Boundary terms in a cluster bound for the Hubbard model on a chain with four-rings, hexagons and five sites per cell at n = 1

Spin-½ electrons move on an infinite one-dimensional lattice with sites A, B, C, D and E in each cell. Each cell's bonds, with the far end's cell offset in brackets, are of four types:
  α: A–E
  β: B–D, C–D
  γ: B–E, E–C(1)
  δ: A–E(1), E–A(1)
Coordination numbers are 3 for A, 2 for B, C and D, and 5 for E.

  H = −Σ_bonds t T_ij + Σ_sites (U/2) q_i²,

with T_ij = Σ_σ (c†_iσ c_jσ + h.c.) and q_i = n_i − 1. Here t = 1 and U = 5. There is n = 1 electron per site, and e is the ground-state energy per site.

Take the cluster A0 E0 B1 C1 D1 E1, with sites numbered 1 to 6 in that order. Sites are named by position, so B1 is site B of cell 1. Which equalities between the means of equivalent operators raise its lower bound on e most, starting from equal weights?

Bounds are rounded outwards (lower ones down, upper ones up). Gaps and percentages come from the printed numbers.

Averaging a ground state over the lattice's symmetries keeps its energy and gives equivalent terms equal means. The equivalent sites are B ~ C. So if a cluster operator h has the same total coefficient, for each type of term, as one cell of H, then 5e = ⟨h⟩, which is at least the lowest level λ of h over all sectors of particle number and Sᶻ. Particle–hole symmetry makes a chemical potential unnecessary. A cluster's means refer to the lowest state of h, or to a mixture if there are several. The cluster has the bonds α 12, β 35 45, γ 24 36, δ 16. Equal weights give
  h = −(T_12 + T_24 + T_35 + T_36 + T_45) − 2 T_16 + 2.5(q_1² + q_3² + q_4² + q_5²) + 1.25(q_2² + q_6²),
and e ≥ −1.0007. The largest sector has 400 states. Some of the means that should agree are (uncertified)
  q_3² 0.175, q_4² 0.209;
  q_2² 0.232, q_6² 0.328;
  T_35 1.140, T_45 0.798;
  T_24 1.284, T_36 0.688.

Upper bounds come from trial states. Uncorrelated sites, filled at random so as to minimize just the on-site terms, have energy 0. A Hartree–Fock state (local spins up to 0.43, a net spin of 0.10 per site) gives e ≤ −0.5079. Matrix-product states of bond dimension 16, 40 and 100 give e ≤ −0.5496, −0.5872 and −0.5923, the last with Sᶻ = 1/2 per cell. A gap is the distance from a lower bound to −0.5923, relative to the energy 0.5923 gained over the uncorrelated sites.

If operators F and G are equivalent in the lattice, a multiple of F − G may be added to h, and the best one forces ⟨F⟩ = ⟨G⟩. We write S_i for the spin at i, X_ij = Σ_σ (c†_iσ c_jσ + h.c.)(n_i,−σ − ½), Y_ij = Σ_σ (c†_iσ c_jσ + h.c.)(n_i,−σ − n_j,−σ)², S_ij = ½ c†_i σ c_j + h.c. (σ being the Pauli matrices) and R_kij = c†_k↑ c†_k↓ (c_i↓ c_j↑ + c_j↓ c_i↑) + h.c. For the five types of operator whose means disagree most, among simple ones on up to three orbitals, imposing just the most violated relation gives
  Y_24 − Y_36, with mean 0.656: e ≥ −0.9778;
  T_24 − T_36, with mean 0.596: e ≥ −0.9811;
  Y_35 − Y_45, with mean 0.383: e ≥ −0.9950;
  T_35 − T_45, with mean 0.342: e ≥ −0.9955;
  S_3·S_6 − S_2·S_4, with mean 0.319: e ≥ −0.9748.
Each step below makes such trials and keeps the best, reoptimizing all coefficients. An arrow is a translation, and ~ another symmetry.
step | F | G | their sites | ⟨F⟩, ⟨G⟩ before | both after | lower bound | its rise as a share of the starting gap
1 | S_3·S_6 | S_2·S_4 | B1 E1 ~ E0 C1 | −0.127, −0.446 | −0.261 | −0.9748 | 6.3%
2 | S_4·S_6 | S_2·S_3 | C1 E1 ~ E0 B1 | −0.075, −0.267 | −0.148 | −0.9626 | 3.0%
3 | Y_24 | Y_36 | E0 C1 ~ B1 E1 | 0.913, 0.731 | 0.810 | −0.9596 | 0.7%
4 | q_2² T_46 | q_6² T_23 | E0 C1 E1 ~ E1 E0 B1 | −0.160, −0.222 | −0.188 | −0.9576 | 0.5%
5 | q_2² S_4·S_5 | q_6² S_3·S_5 | E0 C1 D1 ~ E1 B1 D1 | −0.073, −0.101 | −0.090 | −0.9552 | 0.6%
6 | T_46 | T_23 | C1 E1 ~ E0 B1 | −0.480, −0.540 | −0.507 | −0.9546 | 0.1%
7 | q_6² T_24 | q_2² T_36 | E1 E0 C1 ~ E0 B1 E1 | 0.323, 0.302 | 0.315 | −0.9542 | 0.1%
8 | S_3·S_56 | S_4·S_25 | B1 D1 E1 ~ C1 E0 D1 | −0.270, −0.288 | −0.277 | −0.9539 | 0.1%
9 | q_6² | q_2² | E1 → E0 | 0.297, 0.286 | 0.294 | −0.9532 | 0.2%
10 | R_425 | R_356 | C1 E0 D1 ~ B1 D1 E1 | 0.191, 0.183 | 0.187 | −0.9530 | 0.05%
11 | X_25 | X_65 | E0 D1 ~ E1 D1 | 0.011, 0.007 | 0.009 | −0.9530 | 0%

At step 2 the largest mismatch, 0.268 between T_46 and T_23, would have gained 0.0044, against 0.0122 for the one kept. Steps 1, 2, 3, 4, 5, 6, 7, 8, 10 and 11 bring in operators that h did not contain. Rounded to three decimals, the final certificate adds to h
  0.298(S_3·S_6 − S_2·S_4) + 0.251(S_4·S_6 − S_2·S_3) + 0.293(Y_24 − Y_36) + 0.048(q_2² T_46 − q_6² T_23) + 0.104(q_2² S_4·S_5 − q_6² S_3·S_5) + 0.115(T_46 − T_23) + 0.049(q_6² T_24 − q_2² T_36) + 0.307(S_3·S_56 − S_4·S_25) + 0.79(q_6² − q_2²) + 0.125(R_425 − R_356) + 0.116(X_25 − X_65).
With 0, 1, 2, … electrons the lowest levels are about 12.50, 7.76, 3.42, 0.10, −2.55, −4.21, −4.765, −4.21, −2.55, 0.10, 3.42, 7.76, 12.50. The proved minimum gives e ≥ −4.7648/5 ≥ −0.9530.

Optimizing the weights of H's terms imposes 4 relations and gives −0.9534. Whole families, with P_ij = c†_i↑ c†_i↓ c_j↓ c_j↑ + h.c., add to that:
family | more relations | lower bound | share of that gap closed
+ S_i·S_j | 4 | −0.9529 | 0.1%
+ q_k² S_i·S_j | 14 | −0.9531 | 0.1%
+ S_k·S_ij | 5 | −0.9531 | 0.1%
+ X_ij | 4 | −0.9531 | 0.1%
+ R_kij | 5 | −0.9532 | 0.1%
+ P_ij | 4 | −0.9532 | 0.1%
+ q_k T_ij | 5 | −0.9532 | 0.1%
+ q_i q_j | 4 | −0.9532 | 0.1%
+ the families on up to two orbitals together | 24 | −0.9529 | 0.1%
+ the families on up to three orbitals together | 62 | −0.9529 | 0.1%
The single families' largest mismatches at the optimized weights are S_4·S_6 −0.137 against S_2·S_3 −0.160; q_2² S_3·S_5 −0.099 against q_6² S_4·S_5 −0.104; S_3·S_26 0.265 against S_4·S_26 0.244; X_34 0.002 against X_43 −0.012; R_625 0.013 against R_256 0.006; P_24 0.095 against P_36 0.092; q_6 T_25 0.013 against q_2 T_56 0.006; q_3 q_6 −0.092 against q_2 q_4 −0.095.
The families q_k² T_ij, Y_ij, q_i² q_j² and T_ij, with 17 relations in all, gain next to nothing alone and have no row. The last row took 0.3 s from a warm start, and the eleven chosen relations reach 99.8% of its gain over their starting point.

The gap 0.3606 of the best bound splits among the terms of H by the difference of their uncertified means:
term | coefficient per site | mean in the bound | in the best trial state | part of the gap
q_i² on A | 0.5 | 0.30525 | 0.16380 | −0.0707
q_i² on B and C | 1 | 0.20258 | 0.15080 | −0.0518
q_i² on D | 0.5 | 0.18855 | 0.16606 | −0.0112
q_i² on E | 0.5 | 0.29428 | 0.25362 | −0.0203
T_ij on α bonds | −0.2 | 1.23544 | 0.60876 | 0.1253
T_ij on β bonds | −0.4 | 0.99928 | 0.93432 | 0.0260
T_ij on γ bonds | −0.4 | 1.02131 | 0.71271 | 0.1234
T_ij on δ bonds | −0.4 | 1.23543 | 0.63596 | 0.2398
These approximate parts add up to 0.3605.

Result: −0.9529 ≤ e ≤ −0.5923, a gap of 61%. The lower bound comes from adding the family S_i·S_j, by a separate certificate that is not shown. The best mean-field energy found, −0.5079, is too high by 0.0844 to 0.4450.